The band edge of a layered potential

(a) A particle on the line has H = −d²/dx² + V (ħ²/2m = 1). V is periodic, and each period has layers of widths w = (1/2, 1/4, 1/4, 1/2, 1/4) and heights h = (0, 2, 8, 6, 1). Enclose the bottom E₀ of the spectrum.
(b) As in (a), with h = (0, 2, 8, 6, 3).
(c) As in (a), with h = (0, 2, 8, 6, 8).

Bounds are rounded outwards (lower ones down, upper ones up), the free gap is rounded down, and the rank-one test's sum is rounded up. Percentages come from the rounded numbers as printed.

(a) The bottom belongs to a periodic function, and H ≥ V + W′ − W² for any W. The mean of V is μ = (1/2 + 2 + 3 + 1/4)/(7/4) = 23/7, an upper bound. With W′ = μ − V, W passes the interfaces at 0, 23/14, 55/28, 11/14, −4/7, 0 plus a constant, so centring it gives E₀ ≥ 23/7 − (71/56)² = 5263/3136 > 1.678.

On one period −d²/dx² ≥ Δ(1 − |1⟩⟨1|), with Δ ≤ 4π²/(Σw)², the free gap, and |1⟩ the normalized constant. By Cauchy–Schwarz, H ≥ E if E < Δ and Σw/(h + Δ − E) ≤ Σw/Δ. Here 64π²/49 > 25/2 = Δ, and E = 13/5 passes the rank-one test: 5/99 + 5/238 + 5/358 + 5/159 + 5/218 ≤ 0.13987 ≤ 7/50. So E₀ ≥ 13/5 = 2.6.

For an upper bound let g be periodic with mean zero and g″ = V − μ, so that ∫Vg = −∫g′². At depth t in each layer, the first-order correction is
  g = 51/224 + 19t/28 − 23t²/14: ∫g′² = 577/4704, ∫g² = 52067/1505280
  g = 5/32 − 27t/28 − 9t²/14: ∫g′² = 999/3136, ∫g² = 1781/1003520
  g = −1/8 − 9t/7 + 33t²/14: ∫g′² = 471/3136, ∫g² = 14709/1003520
  g = −67/224 − 3t/28 + 19t²/14: ∫g′² = 1129/4704, ∫g² = 5669/215040
  g = −3/224 + 5t/4 − 8t²/7: ∫g′² = 2251/9408, ∫g² = 14333/3010560
In all ∫g′² = 1439/1344, ∫g² = 5047/61440 and ∫(V − μ)g² = 31/2240. So 1 + g gives E₀ ≤ 23/7 + (−1439/1344 + 31/2240)/(7/4 + 5047/61440) < 2.709.

So 2.600 ≤ E₀ ≤ 2.709, a gap of 19% of the depth below V's mean (0.581). Numerically (uncertified) E₀ ≈ 2.7051. On the same scale the lower bounds 1.678 and 2.600 miss it by 177% and 18%, and the upper bounds 3.286 and 2.709 by 100% and 0.67%.

(b) The mean of V is μ = (1/2 + 2 + 3 + 3/4)/(7/4) = 25/7, an upper bound. With W′ = μ − V, W passes the interfaces at 0, 25/14, 61/28, 15/14, −1/7, 0 plus a constant, so centring it gives E₀ ≥ 25/7 − (65/56)² = 6975/3136 > 2.2241.

Here 64π²/49 > 25/2 = Δ, and E = 29/10 passes the rank-one test: 5/96 + 5/232 + 5/352 + 5/156 + 5/252 ≤ 0.13974 ≤ 7/50. So E₀ ≥ 29/10 = 2.9.

At depth t in each layer, the first-order correction is
  g = 41/224 + 25t/28 − 25t²/14: ∫g′² = 625/4704, ∫g² = 69/2048
  g = 41/224 − 25t/28 − 11t²/14: ∫g′² = 403/1344, ∫g² = 6943/3010560
  g = −5/56 − 9t/7 + 31t²/14: ∫g′² = 1501/9408, ∫g² = 33463/3010560
  g = −61/224 − 5t/28 + 17t²/14: ∫g′² = 103/672, ∫g² = 12769/501760
  g = −13/224 + 29t/28 − 2t²/7: ∫g′² = 313/1344, ∫g² = 2291/1003520
In all ∫g′² = 1315/1344, ∫g² = 32189/430080 and ∫(V − μ)g² = −2677/188160. So 1 + g gives E₀ ≤ 25/7 + (−1315/1344 − 2677/188160)/(7/4 + 32189/430080) < 3.0275.

So 2.9000 ≤ E₀ ≤ 3.0275, a gap of 23% of the depth below V's mean (0.547). Numerically (uncertified) E₀ ≈ 3.02466. On the same scale the lower bounds 2.2241 and 2.9000 miss it by 146% and 23%, and the upper bounds 3.5715 and 3.0275 by 100% and 0.52%.

(c) The mean of V is μ = (1/2 + 2 + 3 + 2)/(7/4) = 30/7, an upper bound. With W′ = μ − V, W passes the interfaces at 0, 15/7, 19/7, 25/14, 13/14, 0 plus a constant, so centring it gives E₀ ≥ 30/7 − (19/14)² = 479/196 > 2.4438.

Here 64π²/49 > 25/2 = Δ, and E = 17/5 passes the rank-one test: 5/91 + 5/222 + 5/342 + 5/151 + 5/342 ≤ 0.13982 ≤ 7/50. So E₀ ≥ 17/5 = 3.4.

At depth t in each layer, the first-order correction is
  g = 1/14 + 10t/7 − 15t²/7: ∫g′² = 25/98, ∫g² = 157/4704
  g = 1/4 − 5t/7 − 8t²/7: ∫g′² = 151/588, ∫g² = 47/7840
  g = 13t²/7 − 9t/7: ∫g′² = 439/2352, ∫g² = 1159/250880
  g = −23/112 − 5t/14 + 6t²/7: ∫g′² = 13/392, ∫g² = 1349/53760
  g = −19/112 + t/2 + 13t²/7: ∫g′² = 589/2352, ∫g² = 1807/752640
In all ∫g′² = 55/56, ∫g² = 183/2560 and ∫(V − μ)g² = −589/6720. So 1 + g gives E₀ ≤ 30/7 + (−55/56 − 589/6720)/(7/4 + 183/2560) < 3.6984.

So 3.4000 ≤ E₀ ≤ 3.6984, a gap of 51% of the depth below V's mean (0.590). Numerically (uncertified) E₀ ≈ 3.69616. On the same scale the lower bounds 2.4438 and 3.4000 miss it by 212% and 50%, and the upper bounds 4.2858 and 3.6984 by 100% and 0.38%.